Rotational levels of ¹⁰⁷Ag⁶³Cu up to J = 80

For the ¹Σ⁺ state of ¹⁰⁷Ag⁶³Cu, let ρ = r/(2.415 Å) > 0 be the scaled bond length and z = 1 − 1/ρ. At rotational quantum number J, in cm⁻¹,

H_J = 0.07297(−d²/dρ² + J(J + 1)/ρ²) + V, V = 156800z² − 223000z³ − 65000z⁴ − 905000z⁵ + 11000000z⁶.

The constant B = 0.07297 belongs to the reduced mass 39.612 u. V was fitted to CCSD(T)/def2-TZVPP energies from 2.21 to 2.78 Å (rms error 0.8 cm⁻¹ about its unrounded minimum) and made to keep a single well outside that range; the rounded numbers define H_J.

Bound the lowest eigenvalue E(J) for J ≤ 80, and the rotational constant B₀ = 0.07297⟨1/ρ²⟩ of the J = 0 state. All claims are about this model, not about experiment.

Bounds, including the coefficients of linear ones, the range of B₀'s percentage change and any figure marked "at least", are rounded outwards (lower ones down, upper ones up). Gaps and percentages come from the printed numbers.

By Sturm's theorem V ≥ 119950z² for all z < 1. The right side is Kratzer's potential, 119950/ρ² − 239900/ρ + 119950. Its 1/ρ² term joins the centrifugal one, leaving a Coulomb problem at any J. With g = 119950/0.07297 = 1643826.23 and n = ½ + √(g + (J + ½)²),

E(J) ≥ 119950·(1 − g/n²).

At J = 0, n = 1282.617966 and E ≥ 93.5; at J = 80, n = 1285.142549 and E ≥ 563.9. The curve 119900z², also under V and with its own g = 1643141.02, gives a lower bound β on the next level when n is raised by 1.

Trial functions ρ^p exp(−bρ) have rational moments. For J = 0 take p = 1464.1 and b = 1462, so that (2928.2 − k)⟨zᵏ⁺¹⟩ = (4.2 − 2k)⟨zᵏ⟩ + k⟨zᵏ⁻¹⟩ and ⟨z⟩ = 0.00143, ⟨z²⟩ = 0.000342701, ⟨z³⟩ = 1.004×10⁻⁶, ⟨z⁴⟩ = 3.51×10⁻⁷, ⟨z⁵⟩ = 9.17×10⁻¹⁰ and ⟨z⁶⟩ = 5.98×10⁻¹⁰. The kinetic energy is 0.07297·1462²/2927.2 = 53.2828 and ⟨V⟩ = 53.7356 − 0.2238 − 0.0228 − 0.0008 + 0.0066. The sum ε, rounded up below, is an upper bound, and with the variance σ² Temple's lower bound is ε − σ²/(β − ε).

J | Kratzer's bound | p | b | ε | σ² | β | Temple's bound
0 | 93.5 | 1464.1 | 1462 | 106.778 | 12.3 | 280.1 | 106.706
20 | 124.1 | 1462.4 | 1460 | 137.343 | 12.4 | 310.6 | 137.271
40 | 212.9 | 1463.2 | 1460 | 226.059 | 12.2 | 399.2 | 225.988
60 | 359.6 | 1460.6 | 1456 | 372.727 | 12.2 | 545.6 | 372.655
80 | 563.9 | 1456.5 | 1450 | 577.015 | 12.2 | 749.4 | 576.943

At J = 80 the gap between the bounds, relative to the rotational energy 470.2, is 2.8% with Kratzer's curve (200 ms) and 0.015% with Temple's (70 ms, given β). Mixing in the powers ρ^(p−2) to ρ^(p+2) gives [576.995577, 576.995611], or 7.2×10⁻⁶% (6 ms, given β, p and b), and with ρ^(p−4) to ρ^(p+4) the gap is 2.1×10⁻⁷% (7 ms). Those nine functions give 106.758365 ≤ E(0) ≤ 106.758366, 137.323413 ≤ E(20) ≤ 137.323414, 226.039510 ≤ E(40) ≤ 226.039511, 372.707186 ≤ E(60) ≤ 372.707187 and 576.995605 ≤ E(80) ≤ 576.995606.

H_J is linear in λ = J(J + 1), so E is a minimum of linear functions and concave in λ. It lies above the chord from λ = 0 to 6480, and below the line given by the J = 0 trial function, whose ⟨1/ρ²⟩ is 2924²/(2928.2·2927.2). For all 81 values of J at once,

106.758 + 0.0725674λ ≤ E(J) ≤ 106.778 + 0.0727857λ.

At J = 40 (λ = 1640) this reads 225.768536 ≤ E ≤ 226.146548. The chord loses 0.27 there, against 13 for Kratzer's curve.

B₀ is the slope at λ = 0, so it lies between the slopes of the chords on either side. The operator is just as well defined for the unphysical λ = ±¼. Thirteen functions give E ≥ 106.7401682259 at λ = −¼, E ≤ 106.7583652817 at 0 and E ≥ 106.7765623331 at ¼, so 0.072788205 ≤ B₀ ≤ 0.072788224. Zero-point motion thus changes the rotational constant of ¹⁰⁷Ag⁶³Cu by −0.2492% to −0.2491%. Dunham's first-order estimate, with ω = 2√(0.07297·156800) and a₁ = −223000/156800 − 2, is B + 3B²(1 + a₁)/ω = 0.072789140, too high by at least 9.1×10⁻⁷.

Concavity also makes the rigid rotor E(0) + B₀λ an upper bound. Its certified excess, beside the usual centrifugal estimate (0.07297²/156800)λ², is:

J | excess | estimate
20 | [0.0059971, 0.0060071] | 0.00599020
40 | [0.091510, 0.091544] | 0.091334
60 | [0.456008, 0.456080] | 0.45489
80 | [1.43032, 1.43046] | 1.42591

At J = 80 the estimate is too low by at least 0.0044.

Gaps and ratios use the printed bounds unless stated. Intermediate decimals and uncertified values are each rounded from full precision.